Zero-range trimers of two identical ⁴¹K bosons and one ⁶Li atom

Two identical ⁴¹K bosons and one ⁶Li atom are at rest in the continuum, with orbital angular momentum L = 0. Units are such that ħ²/2m = 6/41 and 1. The ⁴¹K–⁶Li and ⁴¹K–⁴¹K pairs have zero-range s-wave forces, which act only while the third particle's wave number q is below Λ = 1. The scattering length is a₁ = −50, −200, −1000, ∞, 5000, 300 or 40 for the first, with a₂ = 30. Enclose the trimers' energies E = −B.

Bounds and ranges are rounded outwards (lower ends down, upper ends up), with λ and each entry of Schur's maximum rounded up. Percentage excesses come from the printed bounds.

Counting levels. Below the dimer threshold, the number of levels under −B equals the number of eigenvalues above 1 of the Skorniakov–Ter-Martirosian kernel K(q, q′) on 0 < q < Λ (Birman–Schwinger). With k = ħ²/2m, a pair ij and its spectator l have kinetic energy κp² + νq², where κ = kᵢ + kⱼ and ν = kₗ + kᵢkⱼ/κ, and d(q) is the pair's inverse scattering amplitude. Passing a particle k from a pair κ to a pair κ′ contributes w/(π sin φ) times the Legendre function Q₀(z) = artanh(1/z), where sin φ = k/√(κκ′) and w counts the exchanges:
⁴¹K–⁶Li has κ = 47/41 and ν ≈ 0.2740, so d₁(q) = √(0.2390q² + (41/47)B) − 1/a₁;
⁴¹K–⁴¹K has κ = 12/41 and ν = 44/41, so d₂(q) = √((11/3)q² + (41/12)B) − 1/a₂;
w = 1 and sin φ ≈ 0.8723 give K₁₁ ≈ 0.3649 Q₀[((47/41)q² + (47/41)q′² + B)/(2qq′)]/√(d₁(q) d₁(q′));
w = √2 and sin φ ≈ 0.2526 give K₁₂ ≈ 1.782 Q₀[((12/41)q² + (47/41)q′² + B)/((12/41)qq′)]/√(d₁(q) d₂(q′)).
K is symmetric, and its other blocks vanish. These decimals are rounded, and everything is calculated from the unrounded κ, ν and sin φ.

Scale invariance. At B = 1/a = 0 and without the cut-off, each block multiplies q^(is − 1/2) by 2w sinh(φs)/[s sin 2φ cosh(πs/2)], with q measured in units of √κ. At s = 0 these form the matrix [2.4854, 1.4776; 1.4776, 0], whose top eigenvalue is at most λ = 3.174. It falls to 1 at s₀ ∈ [1.30188, 1.30189], so when every a is infinite there is an Efimov tower, with energy ratios tending to exp(2π/s₀) ≈ 124.7. Since Q₀ is positive and falls as B grows, Schur's test rules out levels below −B if d(q) ≥ λq√(ν/κ) for all q < Λ. Take a₁ = ∞, where the threshold is at B ≈ 0.0003252. The worst q is Λ, so B ≤ max of κ(λΛ√(ν/κ) + 1/a)² − νΛ², that is of 2.49 and 9.86.

Sharper tests. A trace of K² or K⁴ below 1 also excludes levels. For two-sided bounds, K is interpolated at n Gauss points on each of about 8 panels (more at shallower depths). Analyticity bounds the error in the Hilbert–Schmidt norm by a δ ∝ 3⁻ⁿ, and no eigenvalue moves by more. For the lowest level:
test | B ≥ | B ≤ | its excess over the best lower bound | time
Schur's test | – | 9.86 | 20016% | <0.01 s
tr K² < 1 | – | 0.0544 | 11% | 0.1 s
tr K⁴ < 1 | – | 0.049127 | 0.23% | 0.1 s
n = 7, δ ≈ 0.060 | 0.039 | 0.062 | 26% | 0.1 s
n = 10, δ ≈ 0.0022 | 0.0486 | 0.0495 | 0.99% | 0.1 s
n = 14, δ ≈ 2.8×10⁻⁵ | 0.049009 | 0.049020 | 0.011% | 0.2 s
n = 19, δ ≈ 1.1×10⁻⁷ | 0.04901485 | 0.04901497 | 0.00024% | 0.3 s
At that level K's largest eigenvalues in size are about 1.000, −0.213, 0.177, 0.043 and −0.019; all but the 1 are slack in the traces. The leading eigenvector is 83% ⁴¹K–⁶Li and 17% ⁴¹K–⁴¹K. As the depth below threshold shrinks, the three highest eigenvalues rise (uncertified; the trace runs over all, unrounded):
depth | first | second | third | tr K²
5 | 0.0226 | 9.3×10⁻⁵ | 6.9×10⁻⁷ | 0.0005274
0.5 | 0.2720 | 0.0147 | 0.00129 | 0.07743
0.05 | 0.9908 | 0.1738 | 0.0417 | 1.059
0.005 | 1.690 | 0.5262 | 0.1808 | 3.319
0.0005 | 2.130 | 0.8901 | 0.3651 | 5.792
5×10⁻⁶ | 2.384 | 1.145 | 0.5014 | 7.871
5×10⁻⁸ | 2.406 | 1.167 | 0.5114 | 8.089

The spectrum, with n = 19 (14 for the last column) and up to five levels. Depths are measured from the threshold.
a₁ | threshold B | depths of the levels | any other is shallower than
−50 | 0.0003252 | [0.04192, 0.04193] | 3×10⁻⁸
−200 | 0.0003252 | [0.04694, 0.04695]; [6.944×10⁻⁵, 6.946×10⁻⁵] | 3×10⁻⁸
−1000 | 0.0003252 | [0.04833, 0.04834]; [0.0001561, 0.0001562] | 3×10⁻⁸
∞ | 0.0003252 | [0.04868, 0.04869]; [0.0001828, 0.0001829] | 3×10⁻⁸
5000 | 0.0003252 | [0.04876, 0.04877]; [0.0001884, 0.0001885] | 3×10⁻⁸
300 | 0.0003252 | [0.04987, 0.04988]; [0.0002864, 0.0002865] | 3×10⁻⁸
40 | 0.0007165 | [0.05752, 0.05753]; [0.001088, 0.001089]; [2.341×10⁻⁶, 2.342×10⁻⁶] | 7×10⁻⁸